Josephson array with an opposing second harmonic on the plaquette square lattice: moment bootstrap

On the infinite plaquette square lattice (disjoint 2×2 plaquettes, joined by link bonds), each site has a phase θ and an integer charge n = −i∂/∂θ. A site has 2 plaquette bonds and 2 link bonds. With θ_ij = θ_i − θ_j,
H = ½ Σ n_i² − ½ Σ_plaquette cos θ_ij + ¼ Σ_plaquette cos 2θ_ij − (1/8) Σ_link cos θ_ij + (1/16) Σ_link cos 2θ_ij.
Bound the ground-state energy per site, e.

Bounds and proved ranges are rounded outwards (lower ends down, upper ends up). Gaps come from the rounded bounds.

A first lower bound is an uncertainty relation. Let C + iS = ½ Σ_plaquette exp i(θ − θ_j) + (1/8) Σ_link exp i(θ − θ_j) around a site, so that C² + S² ≤ 25/16. For A = n − i(1/2)S, A†A ≥ 0 reads n² ≥ ½C − ¼S². Bounding each cos 2θ_ij by ±1, a site's energy is at least ½n² − ½C − 5/16 ≥ (1/8)C² − ¼C − 65/128, so e ≥ −81/128.

Trial states give the upper bounds −0.1159 from a mean-field product with |⟨exp iθ⟩| = 0.68; −0.1373 from a product of clusters of 4 sites.

The bootstrap works with the moments of a large periodic lattice's ground state, which stays a ground state when averaged over the space group, complex conjugation, the global phase and (θ, n) → (−θ, −n). Let 1 be a neighbour of site 0 across a plaquette bond and 2 be a neighbour across a link bond, with a prime for another such neighbour, and average over the choices. Products are Weyl-ordered. Then
e = ½⟨n²⟩ − ½⟨cos(θ₀ − θ₁)⟩ − (1/8)⟨cos(θ₀ − θ₂)⟩ + ¼⟨cos(2θ₀ − 2θ₁)⟩ + (1/16)⟨cos(2θ₀ − 2θ₂)⟩.
Minimizing this under constraints that the ground state obeys gives a lower bound. For any operators O, the matrix ⟨O†O′⟩ is positive (positivity), and ⟨[H, O]⟩ = 0 (stationarity). As no O can lower the energy, the matrix G(O, O′) = ½⟨O†[H, O′] + O′†[H, O]⟩ is positive too (stability). For example,
⟨[H, n₀ exp i(θ₀ − θ₁)]⟩ = −1/4 + ¼⟨cos(θ₀ − θ₁)⟩ − ¼⟨cos(θ₁ − θ₁′)⟩ − (1/8)⟨cos(θ₁ − θ₂)⟩ − ⟨n₀n₁ cos(θ₀ − θ₁)⟩ + ⟨n₀² cos(θ₀ − θ₁)⟩ + ¼⟨cos(2θ₀ − 2θ₁)⟩ − ¼⟨cos(3θ₀ − 3θ₁)⟩ + ¼⟨cos(θ₀ + θ₁ − 2θ₁′)⟩ + (1/8)⟨cos(θ₀ + θ₁ − 2θ₂)⟩ + ¼⟨cos(2θ₀ − θ₁ − θ₁′)⟩ + (1/8)⟨cos(2θ₀ − θ₁ − θ₂)⟩ − ¼⟨cos(3θ₀ − θ₁ − 2θ₁′)⟩ − (1/8)⟨cos(3θ₀ − θ₁ − 2θ₂)⟩ = 0
⟨[H, n₀ exp i(θ₀ − θ₂)]⟩ = −1/16 + (1/16)⟨cos(θ₀ − θ₂)⟩ − ½⟨cos(θ₁ − θ₂)⟩ − (1/16)⟨cos(θ₂ − θ₂′)⟩ − ⟨n₀n₂ cos(θ₀ − θ₂)⟩ + ⟨n₀² cos(θ₀ − θ₂)⟩ + (1/16)⟨cos(2θ₀ − 2θ₂)⟩ − (1/16)⟨cos(3θ₀ − 3θ₂)⟩ + ½⟨cos(θ₀ − 2θ₁ + θ₂)⟩ + (1/16)⟨cos(θ₀ + θ₂ − 2θ₂′)⟩ + ½⟨cos(2θ₀ − θ₁ − θ₂)⟩ + (1/16)⟨cos(2θ₀ − θ₂ − θ₂′)⟩ − ½⟨cos(3θ₀ − 2θ₁ − θ₂)⟩ − (1/16)⟨cos(3θ₀ − θ₂ − 2θ₂′)⟩ = 0
G(n, n) = ½⟨cos(θ₀ − θ₁)⟩ + (1/8)⟨cos(θ₀ − θ₂)⟩ − ⟨cos(2θ₀ − 2θ₁)⟩ − ¼⟨cos(2θ₀ − 2θ₂)⟩
G(exp(iθ), exp(iθ)) = 1/2
G(n exp(iθ), n exp(iθ)) = 1/8 + (3/2)⟨n²⟩ + ½⟨cos(θ₀ − θ₁)⟩ + (1/8)⟨cos(θ₀ − θ₂)⟩ − ⟨cos(2θ₀ − 2θ₁)⟩ − ¼⟨cos(2θ₀ − 2θ₂)⟩
G(exp(iθ), n exp(iθ)) = 1/4 + ⟨n²⟩

The first rung is positivity for the operators 1, n₀, and n_j and exp ±iθ_0j for the 4 neighbours j of site 0. Later rungs add stationarity and stability, which grow with the moments in use, and these groups of operators (not counting any that the first rung has):
phases (50 operators): exp iθ, exp 2iθ within three steps
far (32 operators): n and exp iθ_ij on bonds with an end within one step
two-step (28 operators): exp iθ_ik for two-step paths ijk that contain site 0
doubles (44 operators): exp 2iθ_ij on bonds at site 0, and exp ±i(θ_ji + θ_jk) for paths ijk that contain site 0
kicks (26 operators): exp iθ_i times 1, n_i, n_j or exp iθ_ij on the same bonds
currents (16 operators): n_i exp ±iθ_ij there
Each dual certificate is checked in interval arithmetic. Its residual is controlled by a priori bounds from ⟨n²⟩ ≤ 1.9, which holds because e is at most the energy of n = 0.

Each row keeps the earlier constraints. Where there was a choice, the first column shows the gap that each candidate would leave, and the best was taken. Gaps to −0.1373 are relative to the best trial state's gain over the state n = 0, which is 0.1373.
gap if added | added | moments | largest matrix | e ≥ | gap | seconds (other candidates excluded)
– | first rung | 19 | 14 | −0.4276 | 211% | 0.01
phases 211%, far 209%, two-step 203%, doubles 57%, kicks 50%, currents 55%, stationarity 211%, stability 211% | kicks | 67 | 26 | −0.2063 | 50% | 0.02
phases 43%, far 50%, two-step 47%, doubles 50%, currents 49%, stationarity 44%, stability 48% | phases | 169 | 46 | −0.1958 | 43% | 0.04
far 43%, two-step 42%, doubles 43%, currents 43%, stationarity 38%, stability 41% | stationarity | 169 | 46 | −0.1897 | 38% | 0.05
far 38%, two-step 38%, doubles 38%, currents 38%, stability 38% | stability | 1177 | 46 | −0.1889 | 38% | 1
far 38%, two-step 37%, doubles 32%, currents 35% | doubles | 1356 | 58 | −0.1810 | 32% | 3
far 31%, two-step 31%, currents 25% | currents | 1654 | 74 | −0.1719 | 25% | 4
far 24%, two-step 23% | two-step | 1866 | 102 | −0.1684 | 23% | 4
– | far | 2433 | 134 | −0.1673 | 22% | 10
The last rung has 155 stationarity equations. Its gap is 32% without doubles, 29% without currents, 26% without stability, 24% without stationarity, 24% without two-step, 23% without far and still 22% without phases or without kicks.

Some optimal moments of the first and last rungs follow. They are uncertified, and quantities at an optimum use their unrounded values. Extremizing a moment on the last rung, with the energy held below the best trial state's, proves a range for it. A dash marks a first-rung moment that isn't in e, or a range that wasn't calculated.
moment | first rung | last rung | proved range
⟨n²⟩ | 0.06 | 0.27 | 0.15 to 0.40
⟨cos(θ₀ − θ₁)⟩ | 0.36 | 0.52 | 0.36 to 0.58
⟨cos(θ₀ − θ₂)⟩ | 0.33 | 0.44 | 0.02 to 0.56
⟨n₀n₁⟩ | – | −0.084 | –
⟨cos(2θ₀ − 2θ₁)⟩ | −0.738 | 0.040 | –
At the last optimum, G(exp(iθ), n exp(iθ))² ≤ G(exp(iθ), exp(iθ)) G(n exp(iθ), n exp(iθ)) reads 0.522² ≤ 0.500 × 0.807. In all, −0.1673 ≤ e ≤ −0.1373. Fitted to the last rung's moments, the operator A ≈ n₀ − 0.39i Σ_plaquette sin θ_0j − 0.18i Σ_link sin θ_0j + 0.16i Σ_plaquette sin 2θ_0j + 0.052i Σ_link sin 2θ_0j has ⟨A†A⟩ = 0.0059 before rounding, against 0.27 for its first term alone, so its square is a nearly tight constraint.

With kicks, phases, stationarity, stability and doubles added, at other Josephson couplings:
factor | e ≥ | trial state's e | ⟨n²⟩
1/4 | −0.0112 | −0.0080 | 0.010 to 0.070
1/2 | −0.050 | −0.031 | 0.03 to 0.25
2 | −0.511 | −0.454 | 0.28 to 0.61
4 | −1.228 | −1.156 | 0.42 to 0.85